Flux 0 or π in the extended Hubbard model on a chain with four-rings, hexagons and five sites per cell

Spin-½ electrons move on an infinite one-dimensional lattice with sites A, B, C, D and E in each cell. Each cell's bonds, with the far end's cell offset in brackets, are of three types:
  α: A–B, A–D, B–C, C–D
  β: B–E, D–E
  γ: A–C(1), C–A(1)
Coordination numbers are 4 for A and C, 3 for B and D, and 2 for E.

  H = Σ_bonds [−t T_ij + V n_i n_j] + Σ_sites U d_i,

with T_ij = Σ_σ (c†_iσ c_jσ + h.c.), n_i = n_i↑ + n_i↓ and d_i = n_i↑ n_i↓. Here t = 1, V = −0.5 and U = 3. In a second model t has the opposite sign on D–E, in every cell. Which has the lower ground-state energy per site e, at n = 4/5, 1, 6/5, 8/5 and 9/5 electrons per site?

Bounds are rounded outwards (lower ones down, upper ones up), and a tiny safety margin can shift even round values. Gaps come from the printed numbers.

Only the product of signs around a ring matters. The mean diagonal element of the k-th power of the matrix −t_ij sums closed walks of k steps. For k = 2 to 6 it is 3.2, 0, 23.2, 0 and 200 in the first model, and 3.2, 0, 16.8, 0 and 123.2 in the second, so rings of four sites tell them apart.

Lower bounds come from Anderson's argument. In a symmetry-averaged state equivalent terms have equal means, so one cell of H − μ Σ n_i has the same mean as any cluster operator h with the same total coefficient for each type of term. That mean is at least the lowest level of h over all particle numbers. The equivalent sites are A ~ C and B ~ D. In the second model the symmetries may change signs of c, so within a type a hopping on a reversed bond counts with a minus sign. The coefficients are optimized on the sites A0 B0 E0 C1, and then on A0 C0 A1 B1 C1 D1 E1 A2, there with T_ij and S_i·S_j allowed on further pairs (S_i the spin at i), in 18 s a point. Sites are named by position, so B1 is site B of cell 1. Upper bounds are from matrix-product states of bond dimension up to 56. The gap between the two is given relative to the energy that the upper bound gains over uncorrelated sites, filled at random so as to minimize just the on-site terms.

For the first model at n = 6/5, with sites numbered from 1 as listed, the coefficients on four sites, at μ = 1, round to
  h = −4 T_12 − 2 T_23 − 2 T_14 + 4.96 d_1 + 1.04 d_4 + 6 d_2 + 3 d_3 − 2 n_1 n_2 − n_2 n_3 − n_1 n_4 − 2.12 n_1 + 0.12 n_4 − 2 n_2 − n_3.
With 0, 1, 2, … electrons the lowest levels are about 0.00, −6.70, −12.74, −14.96, −16.670, −16.671, −16.17, −13.77, −11.00. The proved minimum gives e ≥ [−16.6712 + 1 × 6]/5 ≥ −2.135.

The table's other lower bounds, including all those on 8 sites, come from separate certificates that are not shown. Unless stated otherwise, what follows uses the better lower bound in each row.
n | model | lower bound, 4 sites | lower bound, 8 sites | upper bound | uncorrelated sites | gap
4/5 | first | −2.117 | −1.568 | −1.459 | −0.512 | 12%
4/5 | second | −2.117 | −1.643 | −1.527 | −0.512 | 11%
1 | first | −2.296 | −1.671 | −1.582 | −0.800 | 11%
1 | second | −2.296 | −1.829 | −1.760 | −0.800 | 7.2%
6/5 | first | −2.135 | −1.612 | −1.480 | −0.552 | 14%
6/5 | second | −2.135 | −1.729 | −1.614 | −0.552 | 11%
8/5 | first | −1.383 | −1.227 | −1.196 | −0.248 | 3.3%
8/5 | second | −1.383 | −1.149 | −1.071 | −0.248 | 9.5%
9/5 | first | −0.801 | −0.796 | −0.751 | −0.192 | 8.1%
9/5 | second | −0.801 | −0.707 | −0.653 | −0.192 | 12%

The second energy minus the first lies, at
  n = 4/5: between −1.643 + 1.459 = −0.184 and −1.527 + 1.568 = 0.041, so these bounds do not decide. The trial energies differ by −0.068.
  n = 1: between −1.829 + 1.582 = −0.247 and −1.760 + 1.671 = −0.089, so the second model is lower.
  n = 6/5: between −1.729 + 1.480 = −0.249 and −1.614 + 1.612 = −0.002, so the second model is lower.
  n = 8/5: between −1.149 + 1.196 = 0.047 and −1.071 + 1.227 = 0.156, so the first model is lower.
  n = 9/5: between −0.707 + 0.751 = 0.044 and −0.653 + 0.796 = 0.143, so the first model is lower.
The 4-site bound has no ring in it, so it cannot tell the models apart. By continuity the two energies cross between n = 6/5 and 8/5.